Energy bounds for the spin-½ Ising–XX chain with random bonds

An infinite chain has spins Sₙ of length ½ (ħ = 1). A bond of type A adds 0.5 SᶻₙSᶻₙ₊₁ to H, and one of type B adds SˣₙSˣₙ₊₁ + SʸₙSʸₙ₊₁. Each bond is independently A with probability 1/2. Bound the ground-state energy per site, e.

Bounds are rounded outwards (lower ones down, upper ones up). Gaps and percentages come from the printed numbers.

Share each term equally among the windows of three spins that hold it. H is the sum of the windows' operators, so e is at least the mean of their lowest levels.

bonds | frequency | operator | lowest level
AA | 1/4 | 0.25 Sᶻ₁Sᶻ₂ + 0.25 Sᶻ₂Sᶻ₃ | −0.125
AB | 1/4 | 0.25 Sᶻ₁Sᶻ₂ + 0.5 (Sˣ₂Sˣ₃ + Sʸ₂Sʸ₃) | −√17/16 ≈ −0.2577
BA | 1/4 | 0.5 (Sˣ₁Sˣ₂ + Sʸ₁Sʸ₂) + 0.25 Sᶻ₂Sᶻ₃ | −√17/16 ≈ −0.2577
BB | 1/4 | 0.5 (Sˣ₁Sˣ₂ + Sʸ₁Sʸ₂) + 0.5 (Sˣ₂Sˣ₃ + Sʸ₂Sʸ₃) | −√2/4 ≈ −0.3536

So e ≥ −0.2485.

On four spins equal shares give −0.2460. Shares may depend on the word, if they still add up along the chain. These optimized and rounded ones do better:

bonds | frequency | operator | lowest level
AAA | 1/8 | 0.5 Sᶻ₂Sᶻ₃ | −0.125
AAB | 1/8 | 0.3 Sᶻ₂Sᶻ₃ + 0.2 (Sˣ₃Sˣ₄ + Sʸ₃Sʸ₄) | −0.125
ABA | 1/8 | 0.2 Sᶻ₁Sᶻ₂ + 0.6 (Sˣ₂Sˣ₃ + Sʸ₂Sʸ₃) + 0.2 Sᶻ₃Sᶻ₄ | −√10/10 ≈ −0.3162
ABB | 1/8 | 0.2 Sᶻ₁Sᶻ₂ + 0.5 (Sˣ₂Sˣ₃ + Sʸ₂Sʸ₃) + 0.3 (Sˣ₃Sˣ₄ + Sʸ₃Sʸ₄) | −0.3101
BAA | 1/8 | 0.2 (Sˣ₁Sˣ₂ + Sʸ₁Sʸ₂) + 0.3 Sᶻ₂Sᶻ₃ | −0.125
BAB | 1/8 | 0.2 (Sˣ₁Sˣ₂ + Sʸ₁Sʸ₂) + 0.1 Sᶻ₂Sᶻ₃ + 0.2 (Sˣ₃Sˣ₄ + Sʸ₃Sʸ₄) | −√65/40 ≈ −0.2016
BBA | 1/8 | 0.3 (Sˣ₁Sˣ₂ + Sʸ₁Sʸ₂) + 0.5 (Sˣ₂Sˣ₃ + Sʸ₂Sʸ₃) + 0.2 Sᶻ₃Sᶻ₄ | −0.3101
BBB | 1/8 | 0.3 (Sˣ₁Sˣ₂ + Sʸ₁Sʸ₂) + 0.4 (Sˣ₂Sˣ₃ + Sʸ₂Sʸ₃) + 0.3 (Sˣ₃Sˣ₄ + Sʸ₃Sʸ₄) | −√13/10 ≈ −0.3606

So e ≥ −0.2342.

From above, cut the chain into blocks in symmetrized ground states, so that cut bonds average to zero. For example, open blocks have ground energies −0.125 for A, −0.500 for B, −0.375 for AAA, −0.640 for AAB, −0.559 for ABA, −0.782 for ABB, −1.008 for BAB and −1.118 for BBB. Cuts chosen from left to right, each after seeing the bonds of the longest allowed block and the next bond, give e ≤ −0.180 for blocks of up to 2 spins, −0.206 for 4, −0.21409 for 6, −0.2170 for 8 and −0.2183 for 10.

In the optimized lower bounds below, each window may pass to the next any operator on their common spins, which can beat the shares printed above. A gap is the distance to −0.2183, as a fraction of |e| ≈ 0.2183.

spins | words | equal shares | gap | optimized | gap | time
3 | 4 | −0.2485 | 14% | −0.2485 | 14% | 0.1 s
4 | 8 | −0.2460 | 13% | −0.231 | 5.8% | 0.5 s
5 | 16 | −0.238 | 9.0% | −0.2267 | 3.8% | 2 s
6 | 32 | −0.236 | 8.1% | −0.2236 | 2.4% | 13 s

Hence −0.2236 ≤ e ≤ −0.2183. The lower bound comes from the optimized windows of six spins in this table, by a separate certificate that is not printed. As an uncertified estimate, a matrix-product state on a typical sample of 1500 bonds has −0.222 per site, which suggests that roughly 70% of this gap is the upper bound's.